Moment hierarchy for the transverse-field Ising ferromagnet on the simple cubic lattice, h = 6

Spins 1/2 with Pauli matrices X, Y, Z sit on the infinite simple cubic lattice. Its 3D cell has one site (A), and A(1,0,0) is A shifted by (1,0,0) cells. Each cell's three bonds are equivalent, with J = −1: A–A(1,0,0), A–A(0,1,0), A–A(0,0,1).
H = Σ J ZᵢZⱼ − h Σ Xᵢ counts each bond once, with h = 6. Bound the ground-state energy per site, e.

Bounds and proved ranges are rounded outwards (lower ends down, upper ends up), and a tiny safety margin can shift even round values. Gaps and percentages come from the printed numbers.

Let z be the mean of ⟨ZZ⟩ over the bonds and x that of ⟨X⟩ over the sites. Then e = −3z − 6x. A site's X term anticommutes with its half of its bonds, of norm 3. Their squares add, so e ≥ −√(6² + 3²) ≥ −6.7083.

Any state bounds e from above. These repeat a unit along the given cell vectors, perhaps with commuting or disjoint gates on top, so that interval arithmetic can evaluate them on the infinite lattice.
optimized unit | repeated by | e ≤
one unentangled spin | (1,0,0) (0,1,0) (0,0,1) | −6 + 10⁻⁶
one spin with 3 commuting gates exp(−iθSᶻSᶻ), one a bond, in local axes | (1,0,0) (0,1,0) (0,0,1) | −6.1217
one 16-site cluster | (2,−2,0) (1,1,2) (1,1,−2) | −6.0750
one 12-site cluster joined by three 4-site gates | (2,0,−2) (1,0,2) (0,2,0) | −6.1128

The matrix ⟨P†Q⟩ over any list of operators is positive semidefinite in every state. A ground state averaged over symmetries keeps its energy, so entries can be equated under translations and 48 point operations, and many vanish or coincide by spin symmetries and time reversal. Optimizing over the remaining entries, or moments, is a semidefinite program, whose dual certificate is verified in interval arithmetic. The list is centred on A, with 1 included, and reach is the sum of an operator's sites' distances from the centre, in bonds. For example, with A, A(1,0,0), A(−1,0,0), A(0,1,0) as sites 0 to 3, the matrix's real part includes
P \ Q | Z₀ | Z₁ | Z₂ | Z₃ | iY₀
Z₀ | 1 | z | z | z | x
Z₁ | z | 1 | ⟨Z₁Z₂⟩ | ⟨Z₁Z₃⟩ | 0
Z₂ | z | ⟨Z₁Z₂⟩ | 1 | ⟨Z₁Z₃⟩ | 0
Z₃ | z | ⟨Z₁Z₃⟩ | ⟨Z₁Z₃⟩ | 1 | 0
iY₀ | x | 0 | 0 | 0 | 1

rung | operators added (how many) | moments | e ≥ | relative gap to −6.1217 | uncertified z, x | seconds
1 | X, Y, Z to reach 1 (21); H's own bond strings to reach 1 (6) | 12 | −6.2298 | 1.8% | 0.22, 0.93 | <0.1
2 | X, Y, Z to reach 2 (75); H's own bond strings to reach 3 (36) | 58 | −6.1490 | 0.45% | 0.13, 0.96 | <0.1
3 | other Pauli strings on bonds to reach 1 (48) | 102 | −6.1447 | 0.38% | 0.12, 0.96 | 0.1
4 | products of spins two steps apart to reach 2 (297) | 442 | −6.1434 | 0.35% | 0.12, 0.96 | 2
5 | X, Y, Z to reach 4 (387); H's own bond strings to reach 5 (114) | 1162 | −6.1339 | 0.20% | 0.10, 0.97 | 10
Three-spin products live on connected triples.

Starting from rung 4's −6.1434, each group of operators is either dropped or extended by one shell, and the extensions' gains were used to choose rung 5:
operators | e ≥ if dropped | next reach (how many) | moments | e ≥ if extended
X, Y, Z | −6.1451 | 3 (189) | 655 | −6.1352
H's own bond strings | −6.1435 | 5 (114) | 624 | −6.1433
other Pauli strings on bonds | −6.1440 | 3 (288) | 940 | −6.1430
products of spins two steps apart | −6.1447 | not run | – | –
three-spin products | absent | 2 (405) | 549 | −6.1432
Dropping X, Y, Z costs most, 0.0017 or 7.8% of that rung's gap. Of the extensions that were run, that of X, Y, Z gains most, 0.0082 or 38% of that rung's gap.

Rung 5 raises the −6.7083 found by hand to −6.1339, with a separate certificate that isn't printed. So −6.1339 ≤ e ≤ −6.1217, which is 0.1217 to 0.1339 below the unentangled state's −6. Quantum Monte Carlo on 1000 sites at temperature 1/10 gives an uncertified −6.1335 ± 0.0020. Minimizing and maximizing a mean under rung 4 and e ≤ −6.1217 bounds it too.
symmetry-averaged mean | rung 5, uncertified | best trial state | proved range
z | 0.099 | 0.079 | 0.064 to 0.199
x | 0.973 | 0.981 | 0.920 to 0.989
ZZ on A–A(1,1,0) (2 steps) | 0.032 | not run | 0.002 to 0.151
ZZ on A–A(2,0,0) (2 steps) | 0.020 | not run | −0.023 to 0.148
ZZ on A–A(1,1,1) (3 steps) | 0.017 | not run | −0.035 to 0.157
ZZ on A–A(2,1,0) (3 steps) | 0.012 | not run | −0.031 to 0.152
ZZ on A–A(2,1,1) (4 steps) | 0.010 | not run | not run

At other values of h, rung 4 and a state with commuting gates, its repeating unit and angles chosen afresh for each row, give these bounds, beside the rung's uncertified means:
h | e ≥ | e ≤ | relative gap | z | x | ZZ on A–A(1,1,0)
0 | −3.0001 | −2.9999 | 0.0067% | 1.00 | 0.00 | 1.00
2 | −3.3367 | −3.3351 | 0.048% | 0.89 | 0.34 | 0.88
4 | −4.3867 | −4.3634 | 0.53% | 0.50 | 0.72 | 0.48
8 | −8.0990 | −8.0923 | 0.083% | 0.07 | 0.99 | 0.02
10 | −10.0774 | −10.0742 | 0.032% | 0.05 | 0.99 | 0.01
14 | −14.0543 | −14.0533 | 0.0071% | 0.04 | 1.00 | 0.01